Is there a bond in the 3dσ state of CH⁶⁺?

An electron in ℝ³ has H = −½Δ − 6/r_A − 1/r_B in atomic units, with A and B fixed R apart. In ξ = (r_A+r_B)/R and η = (r_B−r_A)/R, the level that becomes 3d in the united atom, 3dσ, has axial angular momentum m = 0, no node in ξ and 2 nodes in η. With its energy E(R), does W = E + 6/R have a well, or dip under its limit at infinite R?

Bounds are rounded outwards (lower ones down, upper ones up), with distances after "good to" rounded up. The percentage and the limit on t come from the printed numbers, and are rounded down.

1sσ, 2pσ and 3dσ never cross, so at large R they end at −18 (n = 1 on A), −9/2 (n = 2 on A) and −2 (n = 3 on A), 3dσ with parabolic numbers n₁ = 0, n₂ = 2. There W ≈ −2 + 5/R − 3/(2R²) − 2/R³ (uncertified), which repels at long range through the charges 1 and 5 of the fragments.

With E = −2p²/R², 2r_Ar_B(H−E) is the sum of X = −∂(ξ²−1)∂ + p²(ξ²−1) − 7Rξ on ξ > 1 and Y = −∂(1−η²)∂ + p²(1−η²) − 5Rη on |η| < 1. X's lowest eigenvalue α and Y's third β grow with p and cancel at the level, so 3dσ lies above a trial energy exactly when α + β > 0 there. On Laguerre and Legendre series, X and Y are diagonal plus a sum of squares. Dropping the squares beyond a cut gives exact floors under α and β, and zeroing the coefficients beyond it gives ceilings. At R = 2.1, cuts at N Laguerre and L Legendre terms give:
N | L | W ≥ | W ≤ | above −2?
2 | 4 | −2.03 | 0.04 | undecided
2 | 6 | −0.28 | −0.18 | yes
2 | 8 | −0.21 | −0.19 | yes

By the virial theorem the product RE falls as R grows, with slope −⟨−½Δ⟩. So a floor under E at R keeps W ≥ −2 inwards as far as (RE + 6)/(−2). From R = 30:
E(30) ≥ −2.04, so RW ≥ 30×(−2.04) + 6 = −55.2, good to 27.6.
E(27.6) ≥ −2.04, so RW ≥ 27.6×(−2.04) + 6 = −50.304, good to 25.2.
E(25.2) ≥ −2.05, so RW ≥ 25.2×(−2.05) + 6 = −45.66, good to 22.9.
E(22.9) ≥ −2.05, so RW ≥ 22.9×(−2.05) + 6 = −40.945, good to 20.5.
E(20.5) ≥ −2.06, so RW ≥ 20.5×(−2.06) + 6 = −36.23, good to 18.2.
E(18.2) ≥ −2.06, so RW ≥ 18.2×(−2.06) + 6 = −31.492, good to 15.8.
E(15.8) ≥ −2.07, so RW ≥ 15.8×(−2.07) + 6 = −26.706, good to 13.4.
E(13.4) ≥ −2.09, so RW ≥ 13.4×(−2.09) + 6 = −22.006, good to 11.1.
E(11.1) ≥ −2.11, so RW ≥ 11.1×(−2.11) + 6 = −17.421, good to 8.8.
E(8.8) ≥ −2.14, so RW ≥ 8.8×(−2.14) + 6 = −12.832, good to 6.5.
E(6.5) ≥ −2.2, so RW ≥ 6.5×(−2.2) + 6 = −8.3, good to 4.2.
E(4.2) ≥ −2.39, so RW ≥ 4.2×(−2.39) + 6 = −4.038, good to 2.1.
E(2.1) ≥ −3.06, so RW ≥ 2.1×(−3.06) + 6 = −0.426, good to 0.3.
E(0.3) ≥ −2.75, so RW ≥ 0.3×(−2.75) + 6 = 5.175, which isn't negative.
These 14 steps (90 ms) prove W ≥ −2 for all R ≤ 30. They exclude neither a well above −2 nor one beyond 30. The 5/R alone would allow steps of 5/2 ≈ 2.5; the first is 2.4, and the shortest but the last 1.8.

At R = 2.1, E ≤ −3.052 lies at least 1.05 under −2, which is at least 36.7% of the repulsion 6/2.1. Multiplying both charges by t and dividing R by t multiplies E by t² and the repulsion by t³, so 3dσ would dip under its limit for t < 0.367.